How a Zeeman field on C7 polarizes the rest of NHCHCHCHCHCHCHO

C₆H₇NO is the planar all-trans zigzag NH–CH–CH–CH–CH–CH–CH–O, numbered 1 to 8 in that order. Its chain bonds lie in the yz plane at ±30° to +y, with the even atoms towards +z, and all its angles are 120°, with the zigzag continued by the H on N1. It has N1–C2 = 1.28, C2–C3 = 1.46, C3–C4 = 1.36, C4–C5 = 1.45, C5–C6 = 1.36, C6–C7 = 1.47, C7–O8 = 1.22, N–H = 1.01 and C–H = 1.09 Å. Ĥ is the Coulomb Hamiltonian of 8 π electrons (50 more are frozen) in 8 orbitals: π₁² π₂² π₃² π₄² of Hartree–Fock (RHF) in cc-pVDZ, and the 4 virtual π combinations closest to the STO-3G space. Its rounded integrals define a finite-basis problem, not the continuum one. Energies are in Eh, with totals counted from E(RHF) = −360.562 Eh. The Fock levels are π₁ −0.537 (43% on O8), π₂ −0.497 (28% on C2), π₃ −0.435 (25% on C5), π₄ −0.329, π₅ 0.116 (19% on C3), π₆ 0.229 (22% on C7), π₇ 0.332 (22% each on C2 and C7) and π₈ 0.395 (21% each on C4 and C5). Percentages are uncertified weights of orbitals on atoms and, below, of vectors in excitations i → a of the RHF determinant (only the largest are listed).

ψ is the lowest of 1764 ¹A′ states (in Cs), with energy E₀. Let O_b be the π spin S_z on atom b, in Löwdin-orthogonalized projections of the valence STO-3G functions. Adding −εO_a to Ĥ, where a is C7, changes ⟨O_b⟩ by εR_b to first order. Bound R_b, first when b is C4. Bounds are rounded outwards. Widths are taken from the printed bounds; other table entries, intermediate steps and diagnostics use unrounded values.

As an exception, the self-response's ratio to the uncoupled one comes from the printed numbers. Its range is rounded outwards.

R_b = 2⟨f|K⁻¹|g⟩, where K = Ĥ − E₀, and f and g are O_aψ and O_bψ, both triplets. An untimed diagonalization, then verified, supplies ψ and the gap in K ⪰ Δ for each symmetry in which f has a part:
symmetry | states | lowest state | Δ | f consists of | ‖f‖ | ‖g‖ | ⟨f, g⟩
³A′ | 2352 | 70% π₄ → π₅ | 0.146 | 28% π₁ → π₆ and 26% π₁ → π₇ | 0.3958 | 0.406 | −0.0013

For any x and y, with residuals r = f − Kx and s = g − Ky, J = ⟨f, y⟩ + ⟨x, s⟩ is off by ⟨r|K⁻¹|s⟩. As ‖2K⁻¹ − 1/Δ‖ ≤ 1/Δ, R_b lies in 2J + (⟨r, s⟩ ± ‖r‖‖s‖)/Δ (Barnsley–Robinson). With x = y = 0 this is (−0.001260 ± 0.3958×0.4060)/0.146 ≈ [−1.11, 1.10]. Taking x = f/ω, with f's mean excitation energy ω = 0.303, and y likewise, gives −0.0175 + (−0.0006106 ± 0.1530×0.2033)/0.146 ≈ [−0.24, 0.20]. Later rows make J stationary in larger spaces: the span of O_cψ over all atoms c, or excitations of the determinant. Widths are relative to the uncertified R_b = −0.0368.
x and y | dimension | ms | 2J | centre shift | ± | R_b | relative width | R_a
x = y = 0 | 0 | 48 | 0 | −0.009 | 1.101 | [−1.11, 1.10] | 6010% | [0.00, 2.15]
x ∝ f, y ∝ g | 1 | 59 | −0.017 | −0.004 | 0.213 | [−0.24, 0.20] | 1200% | [1.03, 1.36]
span of all O_cψ | 7 | 57 | −0.037 | 0.0001 | 0.0371 | [−0.074, 0.001] | 204% | [1.130, 1.196]
singles | 16 | 92 | −0.014 | −0.042 | 1.198 | [−1.26, 1.15] | 6550% | [0.76, 2.81]
up to doubles | 172 | 88 | −0.012 | −0.041 | 1.197 | [−1.25, 1.15] | 6520% | [0.78, 2.80]
up to triples | 748 | 110 | −0.035 | −0.012 | 0.21 | [−0.26, 0.17] | 1170% | [1.11, 1.44]
up to quadruples | 1604 | 260 | −0.034 | −0.014 | 0.179 | [−0.23, 0.14] | 1010% | [1.12, 1.41]
up to quintuples | 2180 | 590 | −0.0367 | −0.0003 | 0.0057 | [−0.043, −0.031] | 33% | [1.1442, 1.1525]

The 7 vectors made from the correlated ψ give an interval 32 times narrower than the 172 excitations of the determinant.

For all atoms, beside the uncertified sum over uncoupled RHF orbitals:
b | bonds from C7 | ⟨f, g⟩ | uncoupled | x ∝ f, y ∝ g | span of all O_cψ | up to quintuples | first of all the trial spaces to fix the sign
C7 | 0 | 0.1567 | 0.297 | [1.03, 1.36] | [1.130, 1.196] | [1.1442, 1.1525] | x ∝ f, y ∝ g
C6 | 1 | −0.0180 | −0.019 | [−0.42, 0.04] | [−0.187, −0.114] | [−0.156, −0.143] | span of all O_cψ
O8 | 1 | −0.1451 | −0.264 | [−1.31, −1.09] | [−1.218, −1.161] | [−1.1842, −1.1748] | x ∝ f, y ∝ g
C5 | 2 | 0.0056 | −0.009 | [−0.08, 0.35] | [0.110, 0.186] | [0.145, 0.157] | span of all O_cψ
C4 | 3 | −0.0013 | −0.0004 | [−0.24, 0.20] | [−0.074, 0.001] | [−0.043, −0.031] | up to quintuples
C3 | 4 | 0.0017 | −0.004 | [−0.19, 0.27] | [0.019, 0.093] | [0.050, 0.063] | span of all O_cψ
C2 | 5 | −0.0003 | 4×10⁻⁵ | [−0.20, 0.19] | [−0.040, 0.020] | [−0.0149, −0.0056] | up to quintuples
N1 | 6 | 0.0006 | −0.001 | [−0.11, 0.13] | [−0.009, 0.048] | [0.014, 0.026] | up to quintuples

The signs provably alternate with the number of bonds. The uncoupled estimate has the wrong sign at C5 and C3. By the best bounds on R_a, the self-response is 3.85 to 3.89 times the uncoupled one.